Three protons and four neutrons in the 0g9/2 shell with J = 0 and J = 9 pairing: bounds on the lowest I = 25/2, T = 1/2 level

Three protons and four neutrons occupy one j = 9/2 orbit, a finite basis of 20 states, as in the simplest model of ⁸⁷Tc on a ⁸⁰Zr core. In MeV,
H = −n₀ − 0.5 n₉,
where n_J counts the pairs of angular momentum J = 0, …, 9 (isospin 1 for even J, 0 for odd). Bound E, the lowest of the 39 levels with total spin I = 25/2 and isospin T = 1/2.

Bounds are rounded outwards (lower ones down, upper ones up), and the certificate's collected terms down. Gaps and percentages come from the printed numbers.

⟨H⟩ depends only on the mean n_J ≥ 0, so minimizing it under any conditions that every state obeys bounds E from below. There are 7·6/2 = 21 pairs, so E ≥ 21·(−1) = −21. Written as a sum over pairs, T² fixes Y = n₀ + n₂ + n₄ + n₆ + n₈ at T(T + 1)/2 + 3·7·5/8 = 27/2. Likewise I² fixes X = 2 n₁ + 6 n₂ + 12 n₃ + 20 n₄ + 30 n₅ + 42 n₆ + 56 n₇ + 72 n₈ + 90 n₉ at I(I + 1) + 7·5·j(j + 1) = 675/4 + 3465/4 = 1035. These sum rules give −12.25, at n₀ = 17/2, n₈ = 5 and n₉ = 15/2.

The square of the rank-k multipole operator (k = 2, …, 9) can't be negative. Recoupled into pairs, it is G_k = 7 + 2 Σ R_k(J) n_J ≥ 0, with R_k(J) = −10(−1)^J{9/2 9/2 J; 9/2 9/2 k} (a 6j symbol). The isovector one (k ≥ 1) is G′_k = 21 + 2 (Σ_(J even) − 3 Σ_(J odd)) R_k(J) n_J ≥ 0. The SO(5) quasi-spin Casimir gives n₀ = [(7 − v)(19 − v)/4 + t(t + 1) − 3/4]/10 at seniority v and reduced isospin t. State counting allows (v, t) = (3, 1/2), (5, 3/2), (5, 1/2) and (7, 1/2), with n₀ = 8/5, 1, 7/10 and 0, so n₀ ≤ 8/5.

Of these 18 inequalities the minimum violates eight. Each step imposes the violated one that raises the bound most. Only the closest runners-up are named, and bounds come from the unrounded minima.
1. Imposing n₀ ≤ 8/5 gives E ≥ −5.35, at n₀ = 8/5, n₄ ≈ 6.35, n₆ = 61/11 and n₉ = 15/2. In its place, G₅ (which was −12) would give −7.86, G₉ (which was −10) would give −8.03 and G′₁ (which was −28) would give −8.83.
2. G′₁ = 21 − (198 n₀ − 570 n₁ + 174 n₂ − 450 n₃ + 118 n₄ − 234 n₅ + 30 n₆ + 78 n₇ − 90 n₈ + 486 n₉)/99 is −28.3 there. Imposing G′₁ ≥ 0 gives E ≥ −4.36, at n₀ = 8/5, n₁ ≈ 1.988, n₂ ≈ 4.877, n₈ ≈ 7.023 and n₉ ≈ 5.512. In its place, G₇ (which was −2.6) would give no gain and G′₂ (which was −5.5) would give no gain.
3. G′₂ = 21 + (66 n₀ − 174 n₁ + 43 n₂ − 69 n₃ + n₄ + 57 n₅ − 32 n₆ + 96 n₇ − 12 n₈ − 108 n₉)/33 is −0.52 there. Imposing G′₂ ≥ 0 gives E ≥ −4.35, at n₀ = 8/5, n₁ ≈ 1.83, n₂ ≈ 4.88, n₃ ≈ 0.176, n₈ ≈ 7.02 and n₉ ≈ 5.49. In its place, G₃ (which was −6.2) would give no gain.
4. G₃ = 7 − (6006 n₀ + 4550 n₁ + 2093 n₂ − 555 n₃ − 2429 n₄ − 2709 n₅ − 1120 n₆ + 1568 n₇ + 2940 n₈ − 1764 n₉)/3003 is −5.99 there. Imposing G₃ ≥ 0 gives E ≥ −4.30, at n₀ = 8/5, n₁ ≈ 1.01, n₂ ≈ 2.54, n₃ ≈ 1.10, n₄ ≈ 2.97, n₈ ≈ 6.39 and n₉ ≈ 5.39.
Now all 18 hold. For a certificate, subtract the conditions with rounded multipliers, collect terms, and give all 21 pairs the lowest coefficient:
H ≥ H − 0.997 (8/5 − n₀) − 0.0411 G′₁ − 0.0149 G′₂ − 0.00875 G₃ − 0.209 (Y − 27/2) + 0.00125 (X − 1035)
≥ −1.3047 − 0.1421 n₀ − 0.1424 n₁ − 0.1426 n₂ − 0.1423 n₃ − 0.1426 n₄ − 0.0933 n₅ − 0.1329 n₆ + 0.0636 n₇ − 0.1424 n₈ − 0.1422 n₉
≥ −1.3047 − 21·0.1426 ≥ −4.30.
Leaving out one group at a time, the linear program falls to −5.52 without seniority, to −5.35 without the G′_k and to −4.35 without the odd-rank G_k, and can spare the even-rank G_k.

Trial states in this sector bound E from above. One of greatest G₂, with n_J ≈ 0.74, 0.64, 2.38, 0.75, 2.40, 0.80, 2.54, 1.11, 5.44, 4.20, gives E ≤ −2.83. The best I = 25/2, T = 1/2 vector in 249 determinants (20 ms), with n_J ≈ 1.51, 0.43, 1.39, 0.70, 1.95, 1.09, 3.34, 1.54, 5.31, 3.74, gives E ≤ −3.37. The best vector's excess of 0.93 MeV over −4.30 comes from the certificate's terms (multiplier times value in the unrounded state), led by 0.2062·1.54 for n₇ (34%), 0.0411·5.66 for G′₁ (25%), 0.0149·11.1 for G′₂ (18%), 0.997·0.0910 for (8/5 − n₀) (10%) and 0.0493·1.09 for n₅ (6%).

For O of the form a†a†a† (T1) or a†a†a (T2), the three-body terms of O†O + OO† ≥ 0 cancel, which leaves 49 matrix conditions on the n_J, of size ≤ 10. Step 4 violates 13, above all T2 at rank 5/2 and isospin 1/2. That one implies −34 n₁ + 29 n₂ + n₃ + 24 n₄ + 23 n₅ + 18 n₆ + 118 n₇ − 20 n₈ − 25 n₉ ≥ 0, where step 4 has −151, and this cut alone gives −4.15. With all 49, a minimum (uncertified) has n_J ≈ 1.60, 0.60, 1.59, 1.01, 3.20, 0.49, 1.10, 0.94, 6.01, 4.47.
conditions | E ≥ | gap | time
sum rules | −12.25 | 502% | <1 ms
linear program | −4.30 | 53% | 2 ms
+ T1 | −4.30 | 53% | 20 ms
+ T2 | −3.84 | 27% | 70 ms
Gaps to the upper bound are shares of the 1.77 MeV of binding below −1.60, the mean energy of all T = 1/2 states. So −3.84 ≤ E ≤ −3.37 MeV, with the lower bound from the T2 row, whose own certificate isn't printed.

Nearby spins have these numbers of levels, two lower bounds and upper bound.
I | levels | linear program | + T1, T2 | E ≤
17/2 | 67 | −4.49 | −4.07 | −3.30
19/2 | 61 | −4.21 | −3.80 | −3.21
21/2 | 56 | −4.54 | −4.09 | −3.26
23/2 | 47 | −4.27 | −3.83 | −3.13
25/2 | 39 | −4.30 | −3.84 | −3.37
27/2 | 32 | −3.73 | −3.27 | −2.83
29/2 | 25 | −3.77 | −3.30 | −2.93
31/2 | 18 | −3.81 | −3.32 | −2.67
A further trial vector, of unrestricted spin, puts the lowest T = 1/2 level at or below −4.14. Run on all 23 possible spins, listed or not, the linear program leaves 3/2 ≤ I ≤ 25/2 for it, the least bound among the rest being −4.09 at I = 1/2. Adding T1 and T2 proves that I = 9/2, the least bound among the rest being −4.09 at I = 21/2.